Handy–Bessis bounds for the well x⁶ − x⁵ + 0.5x³ − x² + 5x

A particle on the whole line has H = ½p² + V, with V = x⁶ − x⁵ + 0.5x³ − x² + 5x and ħ = m = 1. Bound the lowest level, E₀.

Bounds, including derived ones, are rounded outwards (lower ones down, upper ones up). Widths come from the printed numbers.

The lowest state has no node, so μₜ = ∫xᵗψ dx are the moments of a positive measure. For a test function h, (H − E)h = R with
  R = −0.5h″ + (x⁶ − x⁵ + 0.5x³ − x² + 5x − E)h.
At E = E₀, ∫Rψ dx = 0. Taking h = xᵗ gives
  μₜ₊₆ − μₜ₊₅ + 0.5μₜ₊₃ − μₜ₊₂ + 5μₜ₊₁ − Eμₜ − 0.5t(t − 1)μₜ₋₂ = 0
With μ₀ = 1, in terms of E, μ₁, μ₂, μ₃, μ₄ and μ₅,
  μ₆ = E − 5μ₁ + μ₂ − 0.5μ₃ + μ₅
  μ₇ = E − 5μ₁ + Eμ₁ − 4μ₂ + 0.5μ₃ − 0.5μ₄ + μ₅
  μ₈ = 1 + E − 5μ₁ + Eμ₁ − 4μ₂ + Eμ₂ − 4.5μ₃ + 0.5μ₄ + 0.5μ₅
  μ₉ = 1 + 0.5E + 0.5μ₁ + Eμ₁ − 4.5μ₂ + Eμ₂ − 4.25μ₃ + Eμ₃ − 4.5μ₄ + μ₅

Their Hankel matrix must be positive. For instance,
  μ₄μ₆ − μ₅² = Eμ₄ − 5μ₁μ₄ + μ₂μ₄ − 0.5μ₃μ₄ + μ₄μ₅ − μ₅² ≥ 0
Where that fails, some h has R > 0, which the integral above forbids at E₀. At E = −3.3,
  h = x⁴ + 3.3x³ + 2.6x² + 0.3x + 1
  h″ = 12x² + 19.8x + 5.2
  R = x¹⁰ + 2.3x⁹ − 0.7x⁸ − 1.8x⁷ + 1.35x⁶ + 2x⁵ + 17.35x⁴ + 24.09x³ + 3.08x² − 3.91x + 0.7
R is positive, with minimum 0.058 at x ≈ −0.947. As h > 0 too, the local energy E + R/h exceeds E, and E₀ > −3.3 (Barta).
At E = −1.3,
  h = x⁸ + x⁷ − 6x⁶ − 3x⁵ + 14x⁴ + x³ − 7x² + 9.5x − 1.6
  h″ = 56x⁶ + 42x⁵ − 180x⁴ − 60x³ + 168x² + 6x − 14
  R = x¹⁴ − 7x¹² + 3.5x¹¹ + 16.5x¹⁰ − 12x⁹ + 2.8x⁸ − 2.2x⁷ − 75.4x⁶ + 42.2x⁵ + 124.95x⁴ − 14x³ − 44x² + 1.35x + 4.92
R is positive, with minimum 0.36 at x ≈ −0.486. Here h changes sign at x ≈ −1.62 and 0.193. Kept only where h < 0, so that hR < 0, the test function is a trial state of energy below E, so E₀ < −1.3.
The table has the best bounds found as more moments are used, each with an exactly checked h. Diagonalization guides the search for E. The interval's width is relative to the first excitation energy, E₁ − E₀ ≈ 3.98.

moments up to | matrix size | E₀ | width | seconds
x⁶ | 4 | ≥ −4.6 | — | 0.01
x⁸ | 5 | ≥ −4.6 | — | 0.02
x¹⁰ | 6 | ≥ −3.3 | — | 0.02
x¹² | 7 | [−2.6, 0.8] | 0.85 | 0.03
x¹⁴ | 8 | [−2.6, −1.50] | 0.28 | 0.03
x¹⁶ | 9 | [−2.14, −1.57] | 0.14 | 0.04
x²⁰ | 11 | [−1.99, −1.880] | 0.028 | 0.05
x²⁴ | 13 | [−1.917, −1.898] | 0.0048 | 0.08
x²⁸ | 15 | [−1.9125, −1.9094] | 7.8×10⁻⁴ | 0.1
x³² | 17 | [−1.91130, −1.91080] | 1.3×10⁻⁴ | 0.1
x⁴⁰ | 21 | [−1.910955, −1.910942] | 3.3×10⁻⁶ | 0.3

Any positive factor may multiply both the measure and the test function, which changes the recursion. With moments up to x²⁰, and factors scaled to the diagonalized state's size:

factor | E₀ | width
exp(−0.16x²) | [−1.97, −1.880] | 0.023
exp(−0.4x²) | [−1.937, −1.876] | 0.015
exp(−x²) | [−1.922, −1.890] | 0.0080
exp(−0.08x⁴) | [−1.933, −1.899] | 0.0085
exp(−0.2x⁴) | [−1.9131, −1.9085] | 0.0012
exp(−0.5x⁴) | ≤ −1.9103 | —

With the factor exp(−0.2x⁴),
  R = −0.5h″ + 0.8x³h′ + (0.68x⁶ − x⁵ + 0.5x³ + 0.2x² + 5x − E)h
  0.68μₜ₊₆ − μₜ₊₅ + 0.5μₜ₊₃ + 0.2(4t + 1)μₜ₊₂ + 5μₜ₊₁ − Eμₜ − 0.5t(t − 1)μₜ₋₂ = 0
At E = −2.1,
  h = x⁶ + x⁵ − 3x⁴ + 3.5x² − 3x + 1.8
  h′ = 6x⁵ + 5x⁴ − 12x³ + 7x − 3
  h″ = 30x⁴ + 20x³ − 36x² + 7
  R = 0.68x¹² − 0.32x¹¹ − 3.04x¹⁰ + 3.5x⁹ + 7.88x⁸ + 2.16x⁷ + 1.124x⁶ − 12.95x⁵ − 16.5x⁴ + 5.4x³ + 10.71x² + 2.7x + 0.28
R is positive, with minimum 0.090 at x ≈ −0.153. Also h > 0, so E₀ > −2.1.
At E = −1,
  h = x⁶ + 20x⁵ + 100x⁴ − 100x³ − 100x² + 230x − 90
  h′ = 6x⁵ + 100x⁴ + 400x³ − 300x² − 200x + 230
  h″ = 30x⁴ + 400x³ + 1200x² − 600x − 200
  R = 0.68x¹² + 12.6x¹¹ + 48x¹⁰ − 167.5x⁹ + 47x⁸ + 395.4x⁷ + 99.8x⁶ + 300x⁵ − 480x⁴ − 615x³ + 432x² + 80x + 10
R is positive, with minimum 6.7 at x ≈ −0.0801. Here h changes sign at x ≈ −1.46 and 0.552, so E₀ < −1.

moments up to | E₀ with this factor | width | seconds
x⁶ | ≥ −3.8 | — | 0.01
x⁸ | [−3.5, 4.3] | 2.0 | 0.02
x¹⁰ | [−2.8, −0.8] | 0.50 | 0.02
x¹² | [−2.03, −1.2] | 0.21 | 0.03
x¹⁴ | [−2.02, −1.83] | 0.048 | 0.03
x¹⁶ | [−1.950, −1.897] | 0.013 | 0.04
x²⁰ | [−1.9131, −1.9085] | 0.0012 | 0.06
x²⁴ | [−1.91103, −1.91072] | 7.8×10⁻⁵ | 0.08
x²⁸ | [−1.910964, −1.9109445] | 4.9×10⁻⁶ | 0.1
x³² | [−1.91094828, −1.9109468] | 3.7×10⁻⁷ | 0.2
x⁴⁰ | [−1.91094793, −1.91094792] | 2.5×10⁻⁹ | 0.3

E₀ is concave in the coefficient of x⁶ in V, with slope ⟨x⁶⟩. The same method gives E₀ ≥ −1.9600881 at 0.94 and E₀ ≥ −1.8641377 at 1.06. The chords to E₀ ≤ −1.91094792 at 1 put ⟨x⁶⟩ in [0.780, 0.820], and diagonalization gives 0.799.

Perturbation theory about the oscillator 2x², whose lowest state is exp(−x²), multiplies that state by 1 + h₁ + h₂ + …, with
  h₁ = (−2280x + 495x² + 80x³ − 150x⁴ + 96x⁵ − 80x⁶)/960
Its partial sums, of the terms as rounded, compare with the best bounds on E₀ as follows.

order | energy term | sum | (sum − nearer bound)/(E₁ − E₀)
0 and 1 | 31/64 ≈ 0.484 | 0.484 | 0.60
2 | −22251/8192 ≈ −2.716 | −2.232 | −0.081
3 | ≈ −0.157 | −2.389 | −0.12
4 | ≈ −14.437 | −16.826 | −3.7
5 | ≈ 388.368 | 371.542 | 94

Let E* be the lowest level for V = x⁶ − x⁵ + 0.25x³ − x² + 5x. With test functions exp(−0.2x⁴) h,
  R = −0.5h″ + 0.8x³h′ + (0.68x⁶ − x⁵ + 0.25x³ + 0.2x² + 5x − E)h
  0.68μₜ₊₆ − μₜ₊₅ + 0.25μₜ₊₃ + 0.2(4t + 1)μₜ₊₂ + 5μₜ₊₁ − Eμₜ − 0.5t(t − 1)μₜ₋₂ = 0
  μ₆ = (100E − 500μ₁ − 20μ₂ − 25μ₃ + 100μ₅)/68
  μ₇ = (2500E − 12500μ₁ + 1700Eμ₁ − 9000μ₂ − 2325μ₃ − 425μ₄ + 2500μ₅)/1156
At E = −1.9,
  h = x⁶ + x⁵ − 2.4x⁴ + 0.6x³ + 3x² − 3x + 1.6
  h′ = 6x⁵ + 5x⁴ − 9.6x³ + 1.8x² + 6x − 3
  h″ = 30x⁴ + 20x³ − 28.8x² + 3.6x + 6
  R = 0.68x¹² − 0.32x¹¹ − 2.632x¹⁰ + 3.058x⁹ + 6.69x⁸ + 3.56x⁷ + 2.978x⁶ − 9.39x⁵ − 11.91x⁴ + 3.54x³ + 5.42x² + 0.5x + 0.04
R is positive, with minimum 0.028 at x ≈ −0.0490. Also h > 0, so E* > −1.9.
At E = −1,
  h = x⁶ + 10x⁵ + 24x⁴ − 30x³ − 25x² + 54x − 14
  h′ = 6x⁵ + 50x⁴ + 96x³ − 90x² − 50x + 54
  h″ = 30x⁴ + 200x³ + 288x² − 180x − 50
  R = 0.68x¹² + 5.8x¹¹ + 6.32x¹⁰ − 44.15x⁹ + 20.5x⁸ + 114.72x⁷ + 61.58x⁶ + 59.75x⁵ − 172.5x⁴ − 204.5x³ + 98.2x² + 74x + 11
R is positive, with minimum 1.1 at x ≈ −0.245. Here h changes sign at x ≈ −1.46 and 0.319, so E* < −1.
Moments up to x⁴⁰ put E* in [−1.75944168, −1.75944166], and E* − E₀ in [0.15150624, 0.15150627].